From DQG towards DQG+T1+T2, one inequality at a time: selenophene (C₄H₄Se) with C3–H3 at 2.2 Å, (8e, 8o)

The model geometry is planar C2v, with these bond lengths in Å: C1–C2 1.42; C1–C4, C2–C3 1.36; C3–Se, C4–Se 1.85; C1–H1, C2–H2 1.08; C3–H3, C4–H4 1.08. Angles: C4–C1–C2 115°, H1–C1–C2 123°, H4–C4–C1 127°. From there C3–H3 is set to 2.2 Å, the pieces moving rigidly. H is the Coulomb Hamiltonian of 8 electrons in the 8 natural orbitals of a ¹A′ CASSCF/def2-SVP solution, with 27 inner orbitals (22 a′, 5 a″) kept full. This finite model is defined by its integrals in double precision, and its lower bounds say nothing about the continuum.

Orbitals (Cs labels; main atomic weights):
1 (a′): σ(C4–Se); Se 4p 50%, C4 2p 35%
2 (a″): π(C–C); C1 2p 42%, C2 2p 30%
3 (a″): π(C2–C3, C1–C4); C3 2p 39%, C4 2p 31%
4 (a′): σ(C3–H3); H3 1s 49%, C3 2p 37%
5 (a′): σ*(C3–H3); H3 1s 50%, C3 2p 34%
6 (a″): π*(C–C, C–Se); C3 2p 37%, C4 2p 26%, C2 2p 19%
7 (a″): π*(C–C); C1 2p 40%, C2 2p 29%
8 (a′): σ*(C4–Se); Se 4p 42%, C4 2p 30%

The determinant Φ with occupations |22220000⟩ lies at −2552.9892 hartree. E is H's lowest singlet eigenvalue, in millihartree (mEh) from there, and −E will be called the correlation energy. Starting from the DQG lower bound, how much does each short violated inequality of type T1 or T2 buy?

Energy bounds are rounded outwards (lower ones down, upper ones up). The gaps and percentages that follow come from the printed numbers.

⟨H⟩ is linear in the one- and two-electron density matrices (the moments), so its minimum under conditions that every state obeys is a lower bound, here certified in interval arithmetic. The minimizing moments are called the optimum. With annihilators a, occupations n = a†a and their total N, ⟨B†B⟩ ≥ 0 for any linear combination B of monomials aa (D), a†a† (Q) or a†a (G). For aaa (T1) or a†aa (T2), the three-electron terms cancel in ⟨B†B + BB†⟩ ≥ 0. The moments are spin-invariant, and obey the sum rules ⟨X(N − 8)⟩ = ⟨XS_z⟩ = 0 for X = 1 or a†a.

Full CI (900 ¹A′ functions) gives a state Ψ with the leading weights |22220000⟩ 0.766, |22202000⟩ 0.135, |21120110⟩ 0.022, |22020200⟩ 0.022, |22111100⟩ 0.0088, |02220002⟩ 0.0070 and occupations 1.974, 1.945, 1.892, 1.689, 0.311, 0.106, 0.057, 0.026. Ψ proves E ≤ −153.833 and is numerically exact, so a lower bound's gap to that is its own slack. DQG gives E ≥ −166.03, a gap of 7.9% of the correlation energy, and DQG+T1+T2 gives E ≥ −154.393 (0.36%, in 3.8 s). Each step below finds a few monomials that expose a violation in the last optimum, imposes the condition on all their combinations (a small block of its matrix), and minimizes again. Progress is given as a share of the way from DQG to DQG+T1+T2. Moments are uncertified, and those of the DQG optimum include the occupations 1.968, 1.936, 1.870, 1.687, 0.326, 0.118, 0.064, 0.031.

Step 1. The optimum violates T2 on orbitals 3 [π(C2–C3, C1–C4)], 4 [σ(C3–H3)], 5 [σ*(C3–H3)] and 6 [π*(C–C, C–Se)]. Take B₁ = a†₄↓a₅↓a₃↑ and B₂ = a†₄↓a₆↓a₄↑ (braces are anticommutators).
rounded mean of | Ψ | DQG
{B₁†, B₁} = n₃↑(1−n₄↓)n₅↓ + (1−n₃↑)n₄↓(1−n₅↓) = n₄↓ − n₃↑n₄↓ + n₃↑n₅↓ − n₄↓n₅↓ | 0.182 | 0.177
{B₂†, B₂} = n₄↑(1−n₄↓)n₆↓ + (1−n₄↑)n₄↓(1−n₆↓) | 0.007 | 0.002
{B₁†, B₂} = [(1−n₄↓) + n₄↓]a†₃↑a†₅↓a₆↓a₄↑ = a†₃↑a†₅↓a₆↓a₄↑ | −0.028 | −0.043
In the last column the cross term's size exceeds the Cauchy–Schwarz limit √(0.177×0.002) = 0.019. For B = B₁ + 3B₂, ⟨B†B + BB†⟩ = 0.177 + 9×0.002 − 6×0.043 = −0.063, against 0.077 in Ψ. Then E ≥ −165.74, up by 0.29, and 2.5% of the way.

Step 2. The optimum violates T1 on orbitals 2 [π(C–C)], 3 [π(C2–C3, C1–C4)] and 7 [π*(C–C)]. For B = a₇↑a₃↑a₂↑, {B†, B} = n₂↑n₃↑n₇↑ + (1−n₂↑)(1−n₃↑)(1−n₇↑) = 1 − n₂↑ − n₃↑ − n₇↑ + n₂↑n₃↑ + n₂↑n₇↑ + n₃↑n₇↑ has the mean 0.001 in Ψ, but −0.005 in that optimum. Then E ≥ −165.46, up by 0.28, and 4.9% of the way.

Step 3. The optimum violates T2 on orbitals 2 [π(C–C)], 3 [π(C2–C3, C1–C4)] and 7 [π*(C–C)]. Take B₁ = a†₂↓a₃↑a₂↑ and B₂ = a†₇↓a₇↑a₃↑.
rounded mean of | Ψ | after step 2
{B₁†, B₁} = n₂↑(1−n₂↓)n₃↑ + (1−n₂↑)n₂↓(1−n₃↑) = n₂↓ − n₂↑n₂↓ + n₂↑n₃↑ − n₂↓n₃↑ | 0.004 | 0.000
{B₂†, B₂} = n₃↑n₇↑(1−n₇↓) + (1−n₃↑)(1−n₇↑)n₇↓ | 0.008 | 0.000
{B₁†, B₂} = −[n₃↑ + (1−n₃↑)]a†₂↑a†₇↓a₇↑a₂↓ = −a†₂↑a†₇↓a₇↑a₂↓ | −0.004 | −0.005
In the last column B₁ has a mean square of about zero, which by Cauchy–Schwarz leaves no room for such a cross term. For B = B₁ + B₂, ⟨B†B + BB†⟩ = 0.000 + 0.000 − 2×0.005 = −0.010, against 0.004 in Ψ. Then E ≥ −165.03, up by 0.43, and 8.6% of the way.

Step 4. The optimum violates T1 on orbitals 4 [σ(C3–H3)] and 5 [σ*(C3–H3)]. For B = a₅↓a₅↑a₄↑, {B†, B} = n₄↑n₅↑n₅↓ + (1−n₄↑)(1−n₅↑)(1−n₅↓) = 1 − n₄↑ − n₅↑ − n₅↓ + n₄↑n₅↑ + n₄↑n₅↓ + n₅↑n₅↓ has the mean 0.001 in Ψ, but −0.003 in that optimum. Then E ≥ −164.96, up by 0.07, and 9.2% of the way.

Step 5. The optimum violates T1 on orbitals 2 [π(C–C)], 6 [π*(C–C, C–Se)] and 7 [π*(C–C)]. Take B₁ = a₆↓a₆↑a₂↑ and B₂ = a₇↓a₇↑a₂↑.
rounded mean of | Ψ | after step 4
{B₁†, B₁} = n₂↑n₆↑n₆↓ + (1−n₂↑)(1−n₆↑)(1−n₆↓) = 1 − n₂↑ − n₆↑ − n₆↓ + n₂↑n₆↑ + n₂↑n₆↓ + n₆↑n₆↓ | 0.0352 | 0.0370
{B₂†, B₂} = n₂↑n₇↑n₇↓ + (1−n₂↑)(1−n₇↑)(1−n₇↓) | 0.0085 | 0.0052
{B₁†, B₂} = [n₂↑ + (1−n₂↑)]a†₆↑a†₆↓a₇↓a₇↑ = a†₆↑a†₆↓a₇↓a₇↑ | 0.0149 | 0.0184
In the last column the cross term's size exceeds the Cauchy–Schwarz limit √(0.0370×0.0052) = 0.0139. For B = B₁ − 2B₂, ⟨B†B + BB†⟩ = 0.0370 + 4×0.0052 − 4×0.0184 = −0.0158, against 0.0096 in Ψ. Then E ≥ −164.85, up by 0.11, and 10% of the way.

Step 6. The optimum violates T1 on orbitals 3 [π(C2–C3, C1–C4)], 4 [σ(C3–H3)], 5 [σ*(C3–H3)] and 6 [π*(C–C, C–Se)]. Take B₁ = a₅↓a₅↑a₃↑ and B₂ = a₆↑a₅↓a₄↑.
rounded mean of | Ψ | after step 5
{B₁†, B₁} = n₃↑n₅↑n₅↓ + (1−n₃↑)(1−n₅↑)(1−n₅↓) = 1 − n₃↑ − n₅↑ − n₅↓ + n₃↑n₅↑ + n₃↑n₅↓ + n₅↑n₅↓ | 0.1813 | 0.1746
{B₂†, B₂} = n₄↑n₅↓n₆↑ + (1−n₄↑)(1−n₅↓)(1−n₆↑) | 0.0051 | 0.0020
{B₁†, B₂} = −[n₅↓ + (1−n₅↓)]a†₃↑a†₅↑a₆↑a₄↑ = −a†₃↑a†₅↑a₆↑a₄↑ | 0.0237 | 0.0314
In the last column the cross term's size exceeds the Cauchy–Schwarz limit √(0.1746×0.0020) = 0.0187. For B = B₁ − 4B₂, ⟨B†B + BB†⟩ = 0.1746 + 16×0.0020 − 8×0.0314 = −0.0446, against 0.0733 in Ψ. Then E ≥ −164.79, up by 0.06, and 11% of the way.

Step 7. The optimum violates T1 on orbitals 2 [π(C–C)], 3 [π(C2–C3, C1–C4)] and 7 [π*(C–C)]. Take B₁ = a₇↓a₃↑a₂↑ and B₂ = a₇↑a₃↑a₂↓.
rounded mean of | Ψ | after step 6
{B₁†, B₁} = n₂↑n₃↑n₇↓ + (1−n₂↑)(1−n₃↑)(1−n₇↓) = 1 − n₂↑ − n₃↑ − n₇↓ + n₂↑n₃↑ + n₂↑n₇↓ + n₃↑n₇↓ | 0.0036 | 0.0019
{B₂†, B₂} = n₂↓n₃↑n₇↑ + (1−n₂↓)(1−n₃↑)(1−n₇↑) | 0.0076 | 0.0018
{B₁†, B₂} = [n₃↑ + (1−n₃↑)]a†₂↑a†₇↓a₇↑a₂↓ = a†₂↑a†₇↓a₇↑a₂↓ | 0.0042 | 0.0050
In the last column the cross term's size exceeds the Cauchy–Schwarz limit √(0.0019×0.0018) = 0.0018. For B = B₁ − B₂, ⟨B†B + BB†⟩ = 0.0019 + 0.0018 − 2×0.0050 = −0.0063, against 0.0028 in Ψ. Then E ≥ −164.68, up by 0.11, and 12% of the way.

Step 8. The optimum violates T1 on orbitals 4 [σ(C3–H3)], 5 [σ*(C3–H3)] and 7 [π*(C–C)]. Take B₁ = a₇↓a₅↑a₄↑ and B₂ = a₇↑a₅↑a₄↓.
rounded mean of | Ψ | after step 7
{B₁†, B₁} = n₄↑n₅↑n₇↓ + (1−n₄↑)(1−n₅↑)(1−n₇↓) = 1 − n₄↑ − n₅↑ − n₇↓ + n₄↑n₅↑ + n₄↑n₇↓ + n₅↑n₇↓ | 0.0044 | 0.0015
{B₂†, B₂} = n₄↓n₅↑n₇↑ + (1−n₄↓)(1−n₅↑)(1−n₇↑) | 0.0027 | −0.0007
{B₁†, B₂} = [n₅↑ + (1−n₅↑)]a†₄↑a†₇↓a₇↑a₄↓ = a†₄↑a†₇↓a₇↑a₄↓ | −0.0003 | 0.0034
The last column's −0.0007 for B₂ is already impossible, and the cross term makes it worse. For B = B₁ − B₂, ⟨B†B + BB†⟩ = 0.0015 − 0.0007 − 2×0.0034 = −0.0060, against 0.0077 in Ψ. Then E ≥ −164.66, up by 0.02, and 12% of the way.

Some later steps, taken in the same way:
step | type | the block's lowest eigenvalue | E ≥ | of the way | gap over −E
10 | T1 | −0.0027 | −164.56 | 13% | 7.0%
15 | T1 | −0.0030 | −164.42 | 14% | 6.9%
20 | T1 | −0.0014 | −164.32 | 15% | 6.8%
30 | T1 | −0.0021 | −164.02 | 17% | 6.6%
40 | T1 | −0.0011 | −163.74 | 20% | 6.4%

At step 10, withdrawing the block of step 1, 2, 3, 4, 5, 6, 7 or 8 would cost 0.30, under 0.01, 0.44, 0.04, 0.20, 0.05, 0.11 or 0.01 mEh. After step 40, the whole matrices still have an eigenvalue of −0.016 in T1 and −0.020 in T2.